Band bottom of a hexagonal array of antidots with space group P6₄

A particle in the infinite continuum has H = −∇²/(4π²) + V. The cell is spanned by two unit vectors 120° apart and a perpendicular one of length 1. With centres in fractional coordinates, V = 12 in balls of radius 0.15 centred at (0.1, 0.35, 1/30), (1/4, 0.9, 0.7), (0.35, 1/4, 11/30), (0.65, 3/4, 11/30), (3/4, 0.1, 0.7) and (0.9, 0.65, 1/30); and V = 0 elsewhere. Bound its least energy E₀.

Bounds are rounded outwards (lower ones down, upper ones up), and each term in a sum's upper bound is rounded up. Percentage widths come from the printed numbers.

The balls fill f = 6×(4π/3)×0.15³/(√3/2) ≈ 0.097945 of the cell. So ⟨V⟩ ≈ 1.1753, its variance is σ² ≈ 12.7227, and 0 ≤ E₀ ≤ 1.176. Wave vectors are listed in the reciprocal basis, so exp(2πi G·r) is periodic for integers G = (h, j, l), and |G|² = (4/3)[h² + hj + j² + 0.75l²]. The ground state is periodic, and every wave but the constant has kinetic energy t = |G|² ≥ 1. Temple's bound fails, since 1 doesn't exceed ⟨V⟩. Capping all those t at 1 lowers H to 1 + V minus the projector on the constant. So E is a lower bound if 1 + V − E is positive, with harmonic mean at least 1. At E = 0.091 that mean is 1/(0.097945/12.909 + 0.902055/0.909) ≈ 1.0001.

The Fourier coefficients are V(G) = V f F S, where F = 3(sin x − x cos x)/x³ at x = 2π|G| × radius, and S is the mean of exp(−2πi G·r) over the centres. Let w sum |V(G)|² over a set of equivalent G, so that by Parseval the w total σ². Among the first shells, it vanishes for (0, 0, 1) and (0, 0, 2). Off the constant, H ≥ t, so by the Schur complement any E below 1 with Σ w/(t − E) ≤ ⟨V⟩ − E is a lower bound. Try E = −0.981, with F and w calculated from unrounded values:

G | count | t | x | F | S | w | w/(t + 0.981) ≤
(1, 0, 0) | 6 | 4/3 | 1.09 | 0.886 | 0.074 | 0.03542 | 0.0154
(1, 0, 1) | 12 | 7/3 | 1.44 | 0.808 | 0.395 + 0.090i | 1.77217 | 0.5347
(1, 1, 0) | 6 | 4 | 1.88 | 0.687 | −0.391 | 0.5972 | 0.1199
(1, 1, 1) | 12 | 5 | 2.11 | 0.621 | −0.190 + 0.453i | 1.54015 | 0.2576
(2, 0, 0) | 6 | 16/3 | 2.18 | 0.600 | −0.333 | 0.3313 | 0.0525
(1, 0, 2) | 12 | 16/3 | 2.18 | 0.600 | 0.267 − 0.305i | 0.97757 | 0.1549

The remaining 7.4689, or 59% of σ², has t ≥ 19/3 and adds at most 1.0212. The total, 2.1562, is under ⟨V⟩ − E ≥ 2.1563, so E₀ ≥ −0.981, which is worse than 0.091, and even than min V.

Now keep all waves below t = Λ, and write [g] for a function's matrix in them. Schur's bound subtracts ([V²] − [V]²)/(Λ − E) from [V]. Capping the kinetic energy at Λ replaces [V] by [1/(Λ + V − E)]⁻¹ − Λ + E, since a positive g is at least [1/g]⁻¹. Either way, E is a lower bound if t plus that matrix has no eigenvalue below E.

waves | Λ | Ritz (upper) | Schur | capped | width/(⟨V⟩ − E₀) | time
1 | 1 | 1.18 | −2.49 | 0.09 | 145% | 3 ms
21 | 4 | 0.63 | −1.30 | 0.27 | 48% | 4 ms
59 | 19/3 | 0.49 | −0.01 | 0.33 | 21% | 11 ms
145 | 12 | 0.436 | 0.338 | 0.380 | 7.5% | 55 ms
405 | 25 | 0.433 | 0.389 | 0.402 | 4.1% | 0.7 s
1057 | 44 | 0.424 | 0.409 | 0.411 | 1.7% | 12 s

So 0.411 ≤ E₀ ≤ 0.424. The table's percentages take ⟨V⟩ − E₀ as 0.7513. From 145 waves on, the width falls about as Λ^−1.1. The Ritz state has kinetic energy 0.27, and 1.3% of its weight in the balls, which fill 9.8%.

Second-order perturbation theory has Σw/t ≈ 0.02657 + 0.75950 + 0.14930 + 0.30803 + 0.06212 + 0.18329, plus at most 1.1793. Its energy, in [−1.493, −0.313], is provably too low.

At other strengths:

V scaled by | ⟨V⟩ | capped, one wave | E₀ from 405 waves
−1 | −1.175 | −11.106 | [−6.12, −5.82]
0.25 | 0.294 | 0.074 | [0.2004, 0.2051]
1 | 1.175 | 0.091 | [0.402, 0.433]
4 | 4.701 | 0.096 | [0.53, 0.65]